Three bosons in a triple well, in one dimension

Three bosons (ħ = m = 1) move in the continuum on the whole line, in the potential v(x) = −4 exp(−(x + 2.75)²/0.5625) − 4.5 exp(−(x + 0.25)²/0.5625) − 5 exp(−(x − 2.75)²/0.5625). They have the Rydberg-dressed repulsion w(r) = 0.5/[1 + (r/2)⁶]. E is the lowest level, and E′ the second level.

Bounds, including those on v and orbital energies, are rounded outwards (lower ones down, upper ones up). Gaps come from the printed numbers.

Cutting the line at ±7 with Neumann conditions can only lower E, and v ≥ −0.001 outside. With one, two or three particles out there, their repulsion dropped and the rest bounded as below, the energy is at least −6.015 − 0.001 = −6.016, −3.228 − 2 × 0.001 = −3.230 or −3 × 0.001 = −0.003. So a lower bound for |x| < 7 holds on the whole line, up to −6.016.

Inside the cuts, orbitals 1 to 6 have energies of at least −3.228, −2.848, −2.448, −0.630, −0.393, −0.004. Dropping w gives E ≥ −3 × 3.228 = −9.684.

A preliminary trial state gives E ≤ −8.67. Bazley's inequality w ≥ P[P(w + c)⁻¹P]⁻¹P − c holds for any projection P and shift c > 0. If P keeps the orbital products with energy under the cutoff −8.67 + 3c, all others stay at or above −8.67, and a finite matrix gives the bound. Projected singly, the pairs in the orbitals (1,1,1), even or odd under exchange, would trade means for harmonic means:
pair | number | ⟨w⟩ | 1/⟨1/(w + 0.02)⟩ − 0.02
(1,1) even | 3 | 0.494 | 0.485
First order is about −9.684 + 3 × 0.494 ≈ −8.202. The cutoff −8.61 keeps four states and gives −8.740. The best trial state's main configurations in the first eight orbitals have these uncertified weights.
orbitals | energy | in that matrix's lowest state | in the best trial state (hard-wall orbitals)
(1,1,2) | −2 × 3.228 − 2.848 = −9.304 | 0.9906 | 0.9814
(1,1,1) | −3 × 3.228 = −9.684 | 0.0078 | 0.0100
(1,1,3) | −2 × 3.228 − 2.448 = −8.904 | 0.0010 | 0.0064
(1,1,4) | −2 × 3.228 − 0.630 = −7.086 | left out | 0.0009
(1,2,4) | −3.228 − 2.848 − 0.630 = −6.706 | left out | 0.0004
(1,1,6) | −2 × 3.228 − 0.004 = −6.460 | left out | 0.0003
(1,1,5) | −2 × 3.228 − 0.393 = −6.849 | left out | 0.0002
all others | – | 0.0006 | 0.0004

Rayleigh–Ritz with walls at ±7 gives upper bounds, and gaps are relative to w's effect, 1.00.
c | cutoff | Neumann states | lower | upper | gap | time
0.02 | −8.61 | 4 | −8.740 | −8.673 | 6.7% | 30 ms
0.5 | −7.17 | 10 | −8.691 | −8.673 | 1.8% | 30 ms
1 | −5.67 | 29 | −8.6815 | −8.6789 | 0.26% | 30 ms
2 | −2.67 | 110 | −8.67966 | −8.67931 | 0.035% | 40 ms
3 | 0.33 | 291 | −8.679452 | −8.679384 | 0.0068% | 60 ms
5 | 6.33 | 922 | −8.679411 | −8.679399 | 0.0012% | 0.33 s
With fewer states, Neumann cuts at ±3 give −10.096 inside but only −13.425 outside, and walls there give −7.058. Neumann cuts at ±4 give −8.773 inside and −6.380 outside, and walls there give −8.590. Altogether −8.679411 ≤ E ≤ −8.679399.

The same method encloses the other states.
state | bound without w (inside the cuts) | main orbitals and weight | lower | upper | minus E
second level | −9.304 | (1,1,3), 90% | −8.4036146 | −8.4036080 | [0.2757844, 0.2758030]
third level | −8.924 | (1,2,2), 55% | −8.365390 | −8.365373 | [0.314009, 0.314038]

Other repulsions give:
w | E | E′ − E
0.05/[1 + (r/2)⁶] | [−9.53465, −9.53464] | [0.29591, 0.29593]
0.125/[1 + (r/2)⁶] | [−9.31308, −9.31306] | [0.17008, 0.17012]
0.25/[1 + (r/2)⁶] | [−8.99711, −8.99708] | [0.06611, 0.06617]
0.75/[1 + (r/2)⁶] | [−8.37286, −8.37273] | [0.14559, 0.14592]